Stability against breakup of an exciton on a neutral donor with hole mass 1 and electron masses 10 and 5 in a plane

Four point charges move in a continuous plane, with H = Σ pᵢ²/2mᵢ + Σᵢ<ⱼ qᵢqⱼ/rᵢⱼ and ħ = 1. Particles 1 to 4 have charges +1, −1, −1, +1 and masses ∞, 10, 5, 1. E is the bottom of the spectrum. Labels such as 12 name groups of particles. Is there a bound state, and by how much?

All bounds are rounded outwards (lower ones down, upper ones up), with T and the required −V rounded up. Percentages come from the printed numbers and, except the first trial function's, are rounded down.

By the HVZ theorem the continuum starts at the lowest breakup into two fragments. A trial energy proves binding only against lower bounds on those. A fragment with no attraction counts as 0, and a pair with attraction −g/r and ν = 1/mᵢ + 1/mⱼ has −2g²/ν. Triples are bounded below by a verified local energy (Barta) or by their pairs. Upper bounds come from Gaussians or from their own breakups. Rounded outwards:
12: g = 1, ν = 0.1, energy −20
13: g = 1, ν = 0.2, energy −10
24: g = 1, ν = 1.1, energy [−1.8182, −1.8181]
34: g = 1, ν = 1.2, energy [−1.6667, −1.6666]
123: [−20.0685, −20.0007], at least 0.0035% below its pair 12
124: [−20.0317, −20.0000], not shown to be below its pair 12
134: [−10.0198, −10.0000], not shown to be below its pair 13
234: [−2.1010, −2.0842], at least 14% below its pair 24

The breakups are:
fragments | their charges | energy
12 + 34 | 0, 0 | [−21.6667, −21.6666]
123 + 4 | −1, +1 | [−20.0685, −20.0007]
124 + 3 | +1, −1 | [−20.0317, −20.0000]
13 + 24 | 0, 0 | [−11.8182, −11.8181]
134 + 2 | +1, −1 | [−10.0198, −10.0000]
234 + 1 | −1, +1 | [−2.1010, −2.0842]
14 + 23 | +2, −2 | 0
The lowest is 12 + 34.

A first trial function is exp(−Σ aᵢⱼrᵢⱼ²), with a₁₂ = 160, a₁₃ = 0.26, a₂₄ = 0.023, a₃₄ = 1.1 and the rest zero. Its kinetic energy is Σaν ≈ (160 × 0.1 + 0.26 × 0.2 + 0.023 × 1.1 + 1.1 × 1.2) ≈ 17.40. Each ⟨1/r⟩ is √(2π/Ω), where Ω is the pair's resistance in a network of conductances aᵢⱼ: Ω₁₂ = 0.006249, Ω₁₃ = 3.540, Ω₁₄ = 4.286, Ω₂₃ = 3.545, Ω₂₄ = 4.292, Ω₃₄ = 0.8920. The potential energy is −31.71 − 1.332 + 1.211 + 1.331 − 1.210 − 2.654 ≈ −34.36. The total, about −16.96, is 22% short of −21.6667.

Sums of such Gaussians, with every aᵢⱼ locally optimized as a random search adds terms, under a growing cap on their widths, give in ball arithmetic the upper bounds U. Margins are relative, and rounded down.
Gaussians | U | margin below −21.6667 | seconds
1 | −17.01 | −21.5% | 0.09
3 | −21.03 | −2.94% | 0.3
8 | −21.58 | −0.401% | 0.9
20 | −21.6610 | −0.0264% | 1.9
60 | −21.6747 | 0.0369% | 3.6
200 | −21.6821 | 0.0710% | 13

U first passes −21.6667 with 60 Gaussians. The system is bound, by at least 0.0154. A separate splitting of H into triples gives E ≥ −22.223, so the binding energy is at most 0.557.

In the last trial state (⟨1/r⟩ is rounded so as to raise the energy, and ⟨r⟩ is uncertified):
pairs | qᵢqⱼ | ⟨1/r⟩ | ⟨r⟩ | ⟨r⟩ of the pair alone
12 | −1 | 39.799 | 0.0504 | 0.0500
13 | −1 | 2.0029 | 1.43 | 0.100
14 | +1 | 1.3184 | 1.55 | –
23 | +1 | 1.7863 | 1.43 | –
24 | −1 | 1.3314 | 1.55 | 0.550
34 | −1 | 3.3349 | 0.599 | 0.600
Its potential energy is thus V ≤ −43.363, and its kinetic energy is found to be T ≤ 198.32/m₂ + 2.2234/m₃ + 1.4057/m₄. For other masses the same state, best dilated, gives E ≤ −V²/(4T). That proves binding if it's below each breakup whose fragments don't have opposite charges, since a 1/r tail binds any that do. For example:
change | T | E ≤ | those breakups ≥ | verdict
m₂ × 0.5 | 41.515 | −11.323 | −11.667 (12 + 34) | undecided
m₂ × 0.9 | 23.886 | −19.680 | −19.667 (12 + 34) | bound
m₂ × 1.1 | 19.880 | −23.646 | −23.667 (12 + 34) | undecided
m₂ × 2 | 11.767 | −39.949 | −41.667 (12 + 34) | undecided
m₃ × 0.5 | 22.128 | −21.244 | −21.429 (12 + 34) | undecided
m₃ × 0.9 | 21.732 | −21.631 | −21.637 (12 + 34) | undecided
m₃ × 1.1 | 21.642 | −21.721 | −21.693 (12 + 34) | bound
m₃ × 2 | 21.461 | −21.904 | −21.819 (12 + 34) | bound
m₄ × 0.5 | 23.089 | −20.359 | −20.910 (12 + 34) | undecided
m₄ × 0.9 | 21.839 | −21.525 | −21.526 (12 + 34) | undecided
m₄ × 1.1 | 21.555 | −21.808 | −21.804 (12 + 34) | bound
m₄ × 2 | 20.980 | −22.406 | −22.858 (12 + 34) | undecided
At the original masses it's enough that −V ≥ 43.350 > √(4 × 21.683 × 21.6667). The repulsions add up to at most 3.105 and can only raise thresholds, so they could all be 0.41% stronger.